Bounds from concavity in the spinless t–V model on the two-leg ladder at n = 1/6

Spinless fermions move on an infinite one-dimensional lattice with sites A and B in each cell. Each cell's bonds, with the far end's cell offset in brackets, are of two types:
  α (legs): A–A(1), B–B(1), with t = 1
  β (rungs): A–B, with t = 1.5
Each site has three bonds.

  H = Σ_bonds [−t T_ij + V n_i n_j],

with T_ij = c†_i c_j + h.c. and n_i = c†_i c_i. Here V = −1. There are n = 1/6 fermions per site, or 1/3 per cell, and e is the ground-state energy per site. What do energy bounds at other values of V prove about w = ⟨∂H/∂V⟩ per site, in any ground state at V = −1?

Bounds on e and w are rounded outwards (lower ones down, upper ones up), and a tiny safety margin can shift even round values. Gaps come from the printed numbers.

Here w = ⟨n_i n_j on α bonds⟩ + 0.5⟨n_i n_j on β bonds⟩, averaged over equivalent terms. The ground state at V = −1 is a trial state at any other V, so e(V) ≤ e(−1) + (V + 1)w. A lower bound at a larger V therefore limits w from below, and one at a smaller V from above.

Lower bounds come from Anderson's argument. In a symmetry-averaged state equivalent terms have equal means, so one cell of H − μ Σ n_i has the same mean as any cluster operator h with the same total coefficient for each type of term. That mean is at least the lowest level of h over all particle numbers. All sites are equivalent. The coefficients are optimized on the sites A0 B0 A1 B1 A2 B2, and then on A0 B0 A1 B1 A2 B2 A3 B3 A4 B4 A5 B5 A6, in 3 s a point. Sites are named by position, so B1 is site B of cell 1. Upper bounds are from matrix-product states of bond dimension up to 56. The gap between the two is given relative to the energy that the upper bound gains over uncorrelated sites, filled at random.

At V = −1, with sites numbered from 1 as listed, the coefficients on six sites, at μ = −2.32, round to
  h = −2(T_13 + T_24 + T_35 + T_46)/4 − 1.27(T_12 + T_56)/2 − 0.23 T_34 − 2(n_1 n_3 + n_2 n_4 + n_3 n_5 + n_4 n_6)/4 − 0.67(n_1 n_2 + n_5 n_6)/2 − 0.33 n_3 n_4 + 2.96(n_1 + n_2 + n_5 + n_6)/4 + 1.68(n_3 + n_4)/2.
With 0, 1, 2, … fermions the lowest levels are about 0.00, −0.393, −0.392, −0.27, 0.07, 0.69, 1.64. The proved minimum gives e ≥ [−0.3934 − 2.32 × 1/3]/2 ≥ −0.5834.

At V = −2, the coefficients on six sites, at μ = −3.09, round to
  h = −2(T_13 + T_24 + T_35 + T_46)/4 − 1.25(T_12 + T_56)/2 − 0.25 T_34 − 4(n_1 n_3 + n_2 n_4 + n_3 n_5 + n_4 n_6)/4 − 1.39(n_1 n_2 + n_5 n_6)/2 − 0.61 n_3 n_4 + 3.94(n_1 + n_2 + n_5 + n_6)/4 + 2.24(n_3 + n_4)/2.
The levels are about 0.00, −0.137, −0.04, −0.06, −0.130, −0.07, 0.18. The proved minimum gives e ≥ [−0.1367 − 3.09 × 1/3]/2 ≥ −0.5834.

The table's other lower bounds, including all those on 13 sites, come from separate certificates that are not shown. Unless stated otherwise, what follows uses the better lower bound in each row.
V | lower bound, 6 sites | lower bound, 13 sites | upper bound | uncorrelated sites | gap
−4 | −1.0001 | −1.0001 | – | – | –
−3 | −0.7501 | −0.7501 | – | – | –
−2 | −0.5834 | −0.5577 | −0.5510 | −0.0833 | 1.4%
−1.5 | −0.5834 | −0.5505 | – | – | –
−1 | −0.5834 | −0.5447 | −0.5360 | −0.0417 | 1.8%
−0.75 | −0.5834 | −0.5423 | – | – | –
−0.5 | −0.5834 | −0.5400 | −0.5304 | −0.0208 | 1.9%
−0.25 | −0.5834 | −0.5379 | – | – | –
0 | −0.5834 | −0.5359 | – | – | –

The chords from V = −1 are:
  to −4: w ≤ (−0.5360 + 1.0001)/3 ≤ 0.155
  to −3: w ≤ (−0.5360 + 0.7501)/2 ≤ 0.108
  to −2: w ≤ (−0.5360 + 0.5577) ≤ 0.022
  to −1.5: w ≤ (−0.5360 + 0.5505)/0.5 ≤ 0.029
  to −0.75: w ≥ (−0.5423 + 0.5360)/0.25 ≥ −0.026
  to −0.5: w ≥ (−0.5400 + 0.5360)/0.5 ≥ −0.008
  to −0.25: w ≥ (−0.5379 + 0.5360)/0.75 ≥ −0.003
  to 0: w ≥ (−0.5359 + 0.5360) ≥ 0.000
So 0.000 ≤ w ≤ 0.022, from V = 0 and −2. The trial state has 0.012 (uncertified). With six sites the range is −0.048 to 0.048. The short chord to −0.75 is not the best, and over so small a step the gap 0.0087 amounts to 0.035 in w.

At V = −2 the best chords go to 0 and −3: w ≥ (−0.5359 + 0.5510)/2 ≥ 0.007 and w ≤ (−0.5510 + 0.7501) ≤ 0.200, against 0.018 in the trial state.
At V = −0.5 the best chords go to 0 and −2: w ≥ (−0.5359 + 0.5304)/0.5 ≥ −0.011 and w ≤ (−0.5304 + 0.5577)/1.5 ≤ 0.019, against 0.010 in the trial state.
These two ranges overlap, so they do not prove that w changes at all. Concavity also fills in the table: e(−0.875) is at least the average of −0.5447 and −0.5423, so at least −0.5435, and at most −0.5360 + 0.125 × (0.022) ≤ −0.5332.